Borromean windows of ABCD and its parts, in Gaussian wells

Particles move in the three-dimensional continuum at zero total momentum, with H = Σkᵢpᵢ² + gΣxᵢⱼ v(rᵢⱼ), p = −i∇ and v(r) = −exp(−r²). Here k = ħ²/2m is 1 for A, 1 for B, 1/5 for C and 1 for D, and x is 1 for AB, 0.51 for AC, 0.7 for AD, 0.48 for BC, 1 for BD and 0 for CD. For ABC, ABD, ACD, BCD and ABCD, numbered as written, bound the critical g above which H has negative spectrum. Which can be bound while none of their parts is?

Bounds are rounded outwards (lower ones down, upper ones up), which can only narrow a proved window. The table's ratios come from the printed bounds, and are also rounded outwards.

Counting nodes at zero energy shows that p² + gv first binds at g₀ ∈ [2.684, 2.6841]. So a pair binds at g₀(kᵢ + kⱼ)/x, which is in [5.368, 5.369] for AB, [6.315, 6.316] for AC, [7.668, 7.669] for AD, [6.710, 6.711] for BC and [5.368, 5.369] for BD.
If the kinetic energy T is at least Σaᵢⱼpᵢⱼ², with each pᵢⱼ conjugate to rᵢⱼ, then H ≥ 0 for g ≤ g₀ min(a/x). The naive shares (kᵢ + kⱼ)/(number of bodies − 1) drop each pair's overall motion, and Hall and Post's (kᵢ + kⱼ)(mᵢ + mⱼ)/Σm do not. Better still, take a simplex with squared edges Dᵢⱼ, put (Dⱼₗ − Dᵢₗ)/2Dᵢⱼ of each spectator's pₗ into pᵢⱼ, match T whenever pᵢ = −pⱼ and the rest vanish, and tune D until a is nearly proportional to x. Shares and their equations are exact rationals, used unrounded, and decimals of a/x are rounded down. In the other direction, a trial state has negative energy above g = ⟨T⟩/⟨−Σxv⟩.

ABC. For AB, AC and BC, the naive a/x = (1, 20/17, 5/4) gives 2.684, and Hall and Post's (4/7, 2.016, 15/7) gives only 1.533. Edges D₁₂ = 47, D₁₃ = 38 and D₂₃ = 39 give p₁₂ = (p₁ − p₂)/2 + (1/94)p₃, p₁₃ = (p₁ − p₃)/2 − (2/19)p₂ and p₂₃ = (p₂ − p₃)/2 − (3/26)p₁. Matching needs
a₁₂ + 0.3663 a₁₃ + 0.3787 a₂₃ ≈ 2
0.2395 a₁₂ + a₁₃ + 0.1479 a₂₃ ≈ 1.2
0.2608 a₁₂ + 0.1558 a₁₃ + a₂₃ ≈ 1.2
so T ≈ 1.460 p₁₂² + 0.7463 p₁₃² + 0.7029 p₂₃². Now a/x ≥ (1.460, 1.463, 1.464), and nothing binds up to 3.918. A Gaussian with ⟨r²⟩ ≈ (3.29, 2.75, 2.81) has ⟨T⟩ ≤ 2.173 and ⟨Σxv⟩ ≤ −0.3807, so its energy is negative from g = 5.708.

ABD. For AB, AD and BD, the naive a/x = (1, 10/7, 1) gives 2.684, and Hall and Post's (4/3, 40/21, 4/3) gives 3.578. Edges D₁₂ = 21, D₁₃ = 24 and D₂₃ = 21 give p₁₂ = (p₁ − p₂)/2 − (1/14)p₃, p₁₃ = (p₁ − p₃)/2 and p₂₃ = (p₂ − p₃)/2 + (1/14)p₁. Matching needs
a₁₂ + (1/4) a₁₃ + (9/49) a₂₃ = 2
(16/49) a₁₂ + a₁₃ + (16/49) a₂₃ = 2
(9/49) a₁₂ + (1/4) a₁₃ + a₂₃ = 2
so T = (147/100) p₁₂² + (26/25) p₁₃² + (147/100) p₂₃². Now a/x ≥ (1.470, 52/35, 1.470), and nothing binds up to 3.945. A Gaussian with ⟨r²⟩ ≈ (2.91, 3.30, 2.91) has ⟨T⟩ ≤ 2.979 and ⟨Σxv⟩ ≤ −0.5183, so its energy is negative from g = 5.748.

ACD. For AC and AD, the naive a/x = (20/17, 10/7) gives 3.157, and Hall and Post's (2.016, 40/49) gives only 2.191. Edges D₁₂ = 31, D₁₃ = 99 and D₂₃ = 92 give p₁₂ = (p₁ − p₂)/2 − (7/62)p₃, p₁₃ = (p₁ − p₃)/2 + (61/198)p₂ and p₂₃ = (p₂ − p₃)/2 + (17/46)p₁. Matching needs
a₁₂ + 0.0368 a₁₃ + 0.0170 a₂₃ ≈ 1.2
0.3757 a₁₂ + a₁₃ + 0.7561 a₂₃ ≈ 2
0.1498 a₁₂ + 0.6530 a₁₃ + a₂₃ ≈ 1.2
so T ≈ 1.142 p₁₂² + 1.566 p₁₃² + 0.006002 p₂₃². Now a/x ≥ (2.239, 2.237), and nothing binds up to 6.004. A Gaussian with ⟨r²⟩ ≈ (2.37, 4.20, 4.26) has ⟨T⟩ ≤ 1.949 and ⟨Σxv⟩ ≤ −0.2174, so its energy is negative from g = 8.966.

BCD. For BC and BD, the naive a/x = (5/4, 1) gives 2.684, and Hall and Post's (15/7, 4/7) gives only 1.533. Edges D₁₂ = 32, D₁₃ = 25 and D₂₃ = 38 give p₁₂ = (p₁ − p₂)/2 + (13/64)p₃, p₁₃ = (p₁ − p₃)/2 + (3/25)p₂ and p₂₃ = (p₂ − p₃)/2 − (7/76)p₁. Matching needs
a₁₂ + 0.1444 a₁₃ + 0.3506 a₂₃ ≈ 1.2
0.0881 a₁₂ + a₁₃ + 0.1664 a₂₃ ≈ 2
0.4944 a₁₂ + 0.3844 a₁₃ + a₂₃ ≈ 1.2
so T ≈ 0.9203 p₁₂² + 1.918 p₁₃² + 0.007883 p₂₃². Now a/x ≥ (1.917, 1.917), and nothing binds up to 5.145. A Gaussian with ⟨r²⟩ ≈ (3.26, 2.90, 4.04) has ⟨T⟩ ≤ 2.130 and ⟨Σxv⟩ ≤ −0.2841, so its energy is negative from g = 7.498.

ABCD. For AB, AC, AD, BC and BD, the naive a/x = (2/3, 0.7843, 20/21, 5/6, 2/3) gives 1.789, and Hall and Post's (1/2, 30/17, 5/7, 15/8, 1/2) gives only 1.342. Edges D₁₂ = 121, D₁₃ = 106, D₁₄ = 163, D₂₃ = 105, D₂₄ = 151 and D₃₄ = 151 give p₁₂ = (p₁ − p₂)/2 − (1/242)p₃ − (6/121)p₄, p₁₃ = (p₁ − p₃)/2 − (4/53)p₂ − (3/53)p₄, p₁₄ = (p₁ − p₄)/2 + (15/163)p₂ + (45/326)p₃, p₂₃ = (p₂ − p₃)/2 − (1/14)p₁, p₂₄ = (p₂ − p₄)/2 + (21/151)p₁ + (23/151)p₃ and p₃₄ = (p₃ − p₄)/2 + (57/302)p₁ + (23/151)p₂. Matching needs
a₁₂ + 0.3312 a₁₃ + 0.1664 a₁₄ + (16/49) a₂₃ + 0.1303 a₂₄ + 0.0013 a₃₄ ≈ 2
0.2541 a₁₂ + a₁₃ + 0.1310 a₁₄ + (9/49) a₂₃ + 0.00018 a₂₄ + 0.0969 a₃₄ ≈ 1.2
0.3020 a₁₂ + 0.3098 a₁₃ + a₁₄ + 0.0051 a₂₃ + 0.4084 a₂₄ + 0.4744 a₃₄ ≈ 2
0.2459 a₁₂ + 0.1802 a₁₃ + 0.0021 a₁₄ + a₂₃ + 0.1209 a₂₄ + 0.1209 a₃₄ ≈ 1.2
0.2029 a₁₂ + 0.00036 a₁₃ + 0.3505 a₁₄ + (1/4) a₂₃ + a₂₄ + 0.4255 a₃₄ ≈ 2
0.0021 a₁₂ + 0.1966 a₁₃ + 0.4071 a₁₄ + (1/4) a₂₃ + 0.4255 a₂₄ + a₃₄ ≈ 1.2
so T ≈ 1.273 p₁₂² + 0.6461 p₁₃² + 0.8857 p₁₄² + 0.6132 p₂₃² + 1.271 p₂₄² + 0.01556 p₃₄². Now a/x ≥ (1.272, 1.266, 1.265, 1.277, 1.271), and nothing binds up to 3.395. A Gaussian with ⟨r²⟩ ≈ (2.88, 2.64, 3.63, 2.61, 3.33, 3.50) has ⟨T⟩ ≤ 3.497 and ⟨Σxv⟩ ≤ −0.7015, so its energy is negative from g = 4.986.

Sums of correlated Gaussians (their number and time in brackets) give upper bounds. A cluster also has negative spectrum once any part of it does, which gives the better upper bound 6.316 for ACD (from AC) and 5.369 for BCD (from BD). The last column is the critical g relative to the g at which one of the cluster's pairs first binds, so it is at most 1.
cluster | critical g ≥ | ≤, small basis | ≤, large basis | ratio
ABC | 3.918 | 4.715 (8, 0.1 s) | 4.671 (32, 0.8 s) | [0.729, 0.871]
ABD | 3.945 | 4.746 (8, 0.1 s) | 4.682 (32, 0.8 s) | [0.734, 0.873]
ACD | 6.004 | 6.466 (8, 0.1 s) | 6.326 (32, 0.7 s) | [0.950, 1.000]
BCD | 5.145 | 5.397 (8, 0.08 s) | 5.371 (32, 0.8 s) | [0.958, 1.000]
ABCD | 3.395 | 4.302 (10, 0.3 s) | 4.243 (48, 2.3 s) | [0.632, 0.791]
ABC is bound with no bound part for 4.671 < g ≤ 5.368. ABD is bound with no bound part for 4.682 < g ≤ 5.368. For ACD no window below the pair's 6.315 is proved. For BCD no window below the pair's 5.368 is proved. ABCD has negative spectrum before any pair does, but ABC is only excluded up to 3.918, so which of them binds first is undecided.